Lehmann's and Ritz's bounds from two functions for a cosine potential between two walls

(a) A particle on 0 < θ < π, with ψ = 0 at both ends, has H = −d²/dθ² + V with V = (1/4) cos θ − (1/4) cos 2θ (ħ²/2m = 1). E₀ < E₁ < … are its levels. Enclose E₀ and E₁ with 2 × 2 matrices.
(b) As in (a), with V = (1/4) cos θ − (1/2) cos 2θ.
(c) As in (a), with V = (1/4) cos θ − cos 2θ.

Bounds, including those on roots, are rounded outwards (lower ones down, upper ones up). Percentage gaps come from the rounded numbers as printed.

(a) Writing ψ = f(θ) sin θ turns H into −∇² + V on f, where ∇²f = f″ + 2f′ cot θ, with weight sin²θ, and V gains the constant 1. With c = cos θ ∈ [−1, 1] and the constant 1 included, V = −c²/2 + c/4 + 5/4.

Without V, level n is n(n + 2). Since
  V − 1/2 = −c²/2 + c/4 + 3/4 = (c + 1)(3/4 − c/2) ≥ 0
min–max gives E₂ ≥ 8 + 1/2 = 17/2.

Put K = H − 17/2, and take χ₁ = 1 and χ₂ = c. Then Kχ₁ = −c²/2 + c/4 − 29/4 and Kχ₂ = −c³/2 + c²/4 − 17c/4. Averaging over the normalized measure, ⟨cⁿ⁺²⟩/⟨cⁿ⟩ = (n + 1)/(n + 4) and odd moments vanish, so ⟨c²⟩ = 1/4, ⟨c⁴⟩ = 1/8 and ⟨c⁶⟩ = 5/64. Then
  A₁₁ = (χ₁, Kχ₁) = ⟨−c²/2 + c/4 − 29/4⟩ = −1/8 − 29/4 = −59/8
  A₁₂ = (χ₁, Kχ₂) = ⟨−c³/2 + c²/4 − 17c/4⟩ = 1/16
  A₂₂ = (χ₂, Kχ₂) = ⟨−c⁴/2 + c³/4 − 17c²/4⟩ = −1/16 − 17/16 = −9/8
  B₁₁ = (Kχ₁, Kχ₁) = ⟨c⁴/4 − c³/4 + 117c²/16 − 29c/8 + 841/16⟩ = 1/32 + 117/64 + 841/16 = 3483/64
  B₁₂ = (Kχ₁, Kχ₂) = ⟨c⁵/4 − c⁴/4 + 93c³/16 − 23c²/8 + 493c/16⟩ = −1/32 − 23/32 = −3/4
  B₂₂ = (Kχ₂, Kχ₂) = ⟨c⁶/4 − c⁵/4 + 69c⁴/16 − 17c³/8 + 289c²/16⟩ = 5/256 + 69/128 + 289/64 = 1299/256
and the overlaps are S = [[1, 0], [0, 1/4]]. A is negative definite, with determinant 2123/256.

Write E = 17/2 − s. Ritz's det(A + sS) = 0 is 64s² − 760s + 2123 = 0, with roots of at least 7.38042 and 4.49457. Lehmann's det(B + sA) = 0 is 135872s² − 1614696s + 4515201 = 0, with roots of at most 7.38274 and 4.50122. The latter is Ritz's method for 1/K on the vectors Kχ, and gives lower bounds on E₀ and E₁, since K has no third negative level.

So 1.11726 ≤ E₀ ≤ 1.11958 and 3.99878 ≤ E₁ ≤ 4.00543, gaps of 0.080% and 0.23% of the numerical spacing. The uncertified numerical values are 1.117416 and 4.001209.

(b) With c = cos θ ∈ [−1, 1] and the constant 1 included, V = −c² + c/4 + 3/2.

Without V, level n is n(n + 2). Since
  V − 1/4 = −c² + c/4 + 5/4 = (c + 1)(5/4 − c) ≥ 0
min–max gives E₂ ≥ 8 + 1/4 = 33/4.

Put K = H − 33/4, and take χ₁ = 1 and χ₂ = c. Then Kχ₁ = −c² + c/4 − 27/4 and Kχ₂ = −c³ + c²/4 − 15c/4. Averaging over the normalized measure, ⟨cⁿ⁺²⟩/⟨cⁿ⟩ = (n + 1)/(n + 4) and odd moments vanish, so ⟨c²⟩ = 1/4, ⟨c⁴⟩ = 1/8 and ⟨c⁶⟩ = 5/64. Then
  A₁₁ = (χ₁, Kχ₁) = ⟨−c² + c/4 − 27/4⟩ = −1/4 − 27/4 = −7
  A₁₂ = (χ₁, Kχ₂) = ⟨−c³ + c²/4 − 15c/4⟩ = 1/16
  A₂₂ = (χ₂, Kχ₂) = ⟨−c⁴ + c³/4 − 15c²/4⟩ = −1/8 − 15/16 = −17/16
  B₁₁ = (Kχ₁, Kχ₁) = ⟨c⁴ − c³/2 + 217c²/16 − 27c/8 + 729/16⟩ = 1/8 + 217/64 + 729/16 = 3141/64
  B₁₂ = (Kχ₁, Kχ₂) = ⟨c⁵ − c⁴/2 + 169c³/16 − 21c²/8 + 405c/16⟩ = −1/16 − 21/32 = −23/32
  B₂₂ = (Kχ₂, Kχ₂) = ⟨c⁶ − c⁵/2 + 121c⁴/16 − 15c³/8 + 225c²/16⟩ = 5/64 + 121/128 + 225/64 = 581/128
and the overlaps are S = [[1, 0], [0, 1/4]]. A is negative definite, with determinant 1903/256.

Write E = 33/4 − s. Ritz's det(A + sS) = 0 is 64s² − 720s + 1903 = 0, with roots of at least 7.0056 and 4.2443. Lehmann's det(B + sA) = 0 is 60896s² − 686728s + 1820689 = 0, with roots of at most 7.0151 and 4.2621.

So 1.2349 ≤ E₀ ≤ 1.2444 and 3.9879 ≤ E₁ ≤ 4.0057, gaps of 0.34% and 0.64% of the numerical spacing. The uncertified numerical values are 1.23590 and 3.99779.

(c) With c = cos θ ∈ [−1, 1] and the constant 1 included, V = −2c² + c/4 + 2.

Without V, level n is n(n + 2). Since
  V + 1/4 = −2c² + c/4 + 9/4 = (c + 1)(9/4 − 2c) ≥ 0
min–max gives E₂ ≥ 8 − 1/4 = 31/4.

Put K = H − 31/4, and take χ₁ = 1 and χ₂ = c. Then Kχ₁ = −2c² + c/4 − 23/4 and Kχ₂ = −2c³ + c²/4 − 11c/4. Averaging over the normalized measure, ⟨cⁿ⁺²⟩/⟨cⁿ⟩ = (n + 1)/(n + 4) and odd moments vanish, so ⟨c²⟩ = 1/4, ⟨c⁴⟩ = 1/8 and ⟨c⁶⟩ = 5/64. Then
  A₁₁ = (χ₁, Kχ₁) = ⟨−2c² + c/4 − 23/4⟩ = −1/2 − 23/4 = −25/4
  A₁₂ = (χ₁, Kχ₂) = ⟨−2c³ + c²/4 − 11c/4⟩ = 1/16
  A₂₂ = (χ₂, Kχ₂) = ⟨−2c⁴ + c³/4 − 11c²/4⟩ = −1/4 − 11/16 = −15/16
  B₁₁ = (Kχ₁, Kχ₁) = ⟨4c⁴ − c³ + 369c²/16 − 23c/8 + 529/16⟩ = 1/2 + 369/64 + 529/16 = 2517/64
  B₁₂ = (Kχ₁, Kχ₂) = ⟨4c⁵ − c⁴ + 273c³/16 − 17c²/8 + 253c/16⟩ = −1/8 − 17/32 = −21/32
  B₂₂ = (Kχ₂, Kχ₂) = ⟨4c⁶ − c⁵ + 177c⁴/16 − 11c³/8 + 121c²/16⟩ = 5/16 + 177/128 + 121/64 = 459/128
and the overlaps are S = [[1, 0], [0, 1/4]]. A is negative definite, with determinant 1499/256.

Write E = 31/4 − s. Ritz's det(A + sS) = 0 is 64s² − 640s + 1499 = 0, with roots of at least 6.256 and 3.743. Lehmann's det(B + sA) = 0 is 47968s² − 484968s + 1151775 = 0, with roots of at most 6.298 and 3.813.

So 1.452 ≤ E₀ ≤ 1.494 and 3.937 ≤ E₁ ≤ 4.007, gaps of 1.7% and 2.8% of the numerical spacing. The uncertified numerical values are 1.4597 and 3.9833.